Twelve pairs in 24 levels of a triaxial oscillator, with constant pairing

A grain has 24 twofold levels at ε₁, …, ε₂₄ = 0, 1, 2.9, 3.8, 5.8, 6.7, 6.7, 9.6, 9.6, 10.5, 12.5, 13.4, 13.4, 15.3, 16.3, 16.3, 17.3, 18.2, 19.2, 19.2, 20.1, 22, 22, 23. With b_i† creating a pair in level i and n_i = b_i†b_i = 0 or 1, H = Σ 2ε_i n_i − Σ G_ij b_i†b_j, where G_ij = 0.5 for all i and j. Bound the lowest energy E of 24 electrons that are all paired (2,704,156 states).

Bounds are rounded outwards (lower ones down, upper ones up). Gaps come from the printed numbers.

The best single filling of twelve levels gives E ≤ 165 − 6 = 159. ⟨H⟩ is linear in the positive matrix P_ij = ⟨b_i†b_j⟩ of trace 12, and a single pair's energies are ≥ −1.41, 1.33, 4.89, 7.05, …, so E ≥ 12·(−1.41) = −16.92. Yang's cap of 12·13/24 = 13/2 on P's eigenvalues gives E ≥ (13/2)·(−1.41) + (11/2)·1.33 ≥ −1.85.

Projected BCS gives E ≤ 150.671, a gain of 8.329 on the single filling, and gaps are shares of that. Minimizing ⟨H⟩ under more and more conditions that every state obeys (⪰ 0 marks a Gram matrix) gives lower bounds:
(1) P ⪰ 0, ⟨n_i⟩ ≤ 1 and Σ⟨n_i⟩ = 12 (300 moments, 0.1 s): E ≥ 63.049, gap 1052%. This optimum has |P(1,2)| = 1.00, above √((1 − ⟨n₁⟩)(1 − ⟨n₂⟩)) = √((1 − 1.00)(1 − 1.00)), which (2) forbids.
(2) Holes, ⟨b_i b_j†⟩ ⪰ 0 (300 moments, 0.1 s): E ≥ 139.981, gap 128%.
(3) Positive density matrices for all 276 sets of two levels (576 moments, 0.8 s): E ≥ 139.981, no gain to these digits.
(4) ⟨n_i n_j⟩ ⪰ 0 and Σ_j ⟨n_i n_j⟩ = 12⟨n_i⟩ (576 moments, 0.8 s): E ≥ 149.962, gap 8.5%.
(5) The 48 matrices ⟨m b_i†b_j + (1 − m) b_j b_i†⟩ ⪰ 0, with m = n_k or 1 − n_k and i, j ≠ k (576 moments, 2 s): E ≥ 149.962, no gain to these digits.
At (5), dropping (2) gives 149.834, (3) gives 140.641 and (4) gives 146.065.

Some of the moments at some of these optima (uncertified), beside the trial states':
optimum | (1) | (2) | (4) | projected BCS
⟨n₁⟩ | 1.00 | 0.94 | 0.98 | 0.98
⟨n₉⟩ | 1.00 | 0.50 | 0.88 | 0.88
⟨n₁₀⟩ | 0.88 | 0.50 | 0.84 | 0.84
⟨n₁₁⟩ | 0.39 | 0.50 | 0.66 | 0.64
⟨n₁₂⟩ | 0.30 | 0.50 | 0.50 | 0.49
⟨n₁₃⟩ | 0.30 | 0.50 | 0.50 | 0.49
⟨n₁₄⟩ | 0.18 | 0.50 | 0.22 | 0.23
⟨n₁₅⟩ | 0.15 | 0.50 | 0.15 | 0.16
⟨n₁₆⟩ | 0.15 | 0.50 | 0.15 | 0.16
⟨n₂₄⟩ | 0.05 | 0.08 | 0.03 | 0.03
P(12,1) | 0.55 | 0.17 | 0.07 | 0.07
P(12,11) | 0.34 | 0.50 | 0.29 | 0.27
P(12,13) | 0.30 | 0.50 | 0.37 | 0.29
P(12,14) | 0.23 | 0.50 | 0.24 | 0.24
P(12,24) | 0.12 | 0.20 | 0.09 | 0.09
P's top eigenvalue | 12.00 | 7.12 | 2.86 | 2.83

So E is 149.962 to 150.671, with the lower bound from step (4), whose own certificate isn't printed. Other sectors are bounded by separate runs of step (5) and of the trial states. With levels 12 and 13 blocked by single electrons (energy 13.4 + 13.4) and eleven pairs in the rest, the total is 155.929 to 156.403. Breaking that pair changes the energy by 5.258 to 6.441, against 0 without interaction. With levels 11 and 13 blocked by single electrons (energy 12.5 + 13.4) and eleven pairs in the rest, the total is 156.367 to 156.895. Breaking that pair changes the energy by 5.696 to 6.933, against 0.9 without interaction.